Seven particles with a power-law potential in two dimensions: the lowest level of each permutation symmetry

Seven particles of equal mass move in the two-dimensional continuum at zero total momentum, with H = Σpᵢ²/2m + Σv(rᵢⱼ) over 21 pairs and v(r) = √r. Units are ħ = m = 1. Functions of their positions are sorted by Young diagrams, from the symmetric [7] to the antisymmetric [1,1,1,1,1,1,1]. Bound the bottom E of the spectrum for each diagram. Which orderings follow?

Bounds and ranges are rounded outwards (lower ends down, upper ends up). Gaps come from the printed numbers.

Pairs. At zero total momentum H is the sum over pairs of ap² + v with a = 2/7 (Hall–Post), so an even pair is above that operator's lowest even level, and an odd pair above its lowest odd one. These are at least 1.179 and 1.623. On average, even pairs outnumber odd ones by the diagram's content, Σ(column − row).
Stars. H is also half the sum, over each choice of a central particle, of the others moving independently around it in ap² + v with a = 1/6 (Lévy-Leblond). They must fill its levels as if each column of the diagram were one kind of fermion. Let Fₙ be the sum of the lowest n states; labels such as 1p count the levels within a partial wave. A column of length n then contributes [(7 − n)Fₙ + nFₙ₋₁]/2. The lowest states are at or above 1.059 (1s), 1.457 (1p ×2), 1.665 (2s) and 1.739 (1d ×2).
diagram | content | even, odd pairs | pairs: E ≥
[7] | 21 | 21, 0 | 24.75
[6,1] | 14 | 17.5, 3.5 | 26.31
[5,2] | 9 | 15, 6 | 27.42
[5,1,1] | 7 | 14, 7 | 27.86
[4,3] | 6 | 13.5, 7.5 | 28.08
[4,2,1] | 3 | 12, 9 | 28.75
[4,1,1,1] | 0 | 10.5, 10.5 | 29.42
[3,3,1] | 1 | 11, 10 | 29.19
[3,2,2] | −1 | 10, 11 | 29.64
[3,2,1,1] | −3 | 9, 12 | 30.08
[3,1,1,1,1] | −7 | 7, 14 | 30.97
[2,2,2,1] | −6 | 7.5, 13.5 | 30.75
[2,2,1,1,1] | −9 | 6, 15 | 31.41
[2,1,1,1,1,1] | −14 | 3.5, 17.5 | 32.52
[1,1,1,1,1,1,1] | −21 | 0, 21 | 34.08
Stars beat pairs for none of these; for [1,1,1,1,1,1,1] they give 3.5 F₆ ≥ 31.90.

Upper bounds come from one determinant for each column, a product that has exactly that symmetry because the columns fill nested sets of oscillator orbitals, the lowest being exp(−r²/2s), filled in the order x, y, xx, xy, …. With Q quanta, their internal kinetic energy is (Q + 6)/2s, and their potential energy is a sum of Talmi integrals Iₖ, the means of v in the densities r²ᵏ exp(−r²/2s). As v is concave in r², any tangent α + λr² lies above it, and that solvable problem bounds E from the same side (envelope theory). The gap to the best lower bound is relative to the trial state's kinetic energy.
diagram | Q | ⟨V⟩ | s | E ≤ | envelope: E ≤ | gap
[7] | 0 | 21I₀ | 0.602 | 24.93 | 26.97 | 3.6%
[6,1] | 1 | (35/2)I₀ + (7/2)I₁ | 0.659 | 26.56 | 28.68 | 4.7%
[5,2] | 2 | (59/4)I₀ + (11/2)I₁ + (3/4)I₂ | 0.712 | 28.08 | 30.25 | 12%
[5,1,1] | 2 | 14I₀ + 7I₁ | 0.711 | 28.15 | 30.25 | 5.2%
[4,3] | 3 | (51/4)I₀ + 6I₁ + (9/4)I₂ | 0.763 | 29.49 | 31.71 | 24%
[4,2,1] | 3 | (23/2)I₀ + (17/2)I₁ + I₂ | 0.76 | 29.61 | 31.71 | 15%
[4,1,1,1] | 4 | (81/8)I₀ + 10I₁ − (11/8)I₂ + (9/4)I₃ | 0.811 | 30.84 | 33.08 | 23%
[3,3,1] | 4 | (39/4)I₀ + (17/2)I₁ + (11/4)I₂ | 0.807 | 30.97 | 33.08 | 29%
[3,2,2] | 4 | 9I₀ + 10I₁ + 2I₂ | 0.806 | 31.04 | 33.08 | 23%
[3,2,1,1] | 5 | (131/16)I₀ + (181/16)I₁ − (27/16)I₂ + (51/16)I₃ | 0.855 | 32.15 | 34.36 | 32%
[3,1,1,1,1] | 6 | (25/4)I₀ + (107/8)I₁ − (7/2)I₂ + (39/8)I₃ | 0.898 | 33.42 | 35.58 | 37%
[2,2,2,1] | 6 | 6I₀ + (99/8)I₁ − (3/4)I₂ + (27/8)I₃ | 0.896 | 33.50 | 35.58 | 41%
[2,2,1,1,1] | 7 | (79/16)I₀ + (221/16)I₁ − (63/16)I₂ + (99/16)I₃ | 0.939 | 34.61 | 36.74 | 46%
[2,1,1,1,1,1] | 8 | 3I₀ + 17I₁ − 8I₂ + 9I₃ | 0.978 | 35.79 | 37.84 | 46%
[1,1,1,1,1,1,1] | 11 | (173/8)I₁ − (39/2)I₂ + (207/8)I₃ − (53/4)I₄ + (25/4)I₅ | 1.09 | 38.87 | 40.90 | 61%

What follows. The bounds order 75 of the 105 pairs of diagrams, through chains of these steps: [7] is below [6,1]; [6,1] is below [5,2], [5,1,1] and [4,3]; [5,2] and [5,1,1] are below [4,2,1], [4,1,1,1] and [3,3,1]; [4,3] and [4,2,1] are below [3,2,2], [3,2,1,1], [3,1,1,1,1] and [2,2,2,1]; [4,1,1,1] is below [3,1,1,1,1], [2,2,1,1,1] and [2,1,1,1,1,1]; [3,3,1] and [3,2,2] are below [2,2,1,1,1], [2,1,1,1,1,1] and [1,1,1,1,1,1,1]; and more. The step from [7] to [6,1] costs between 1.38 and 1.81.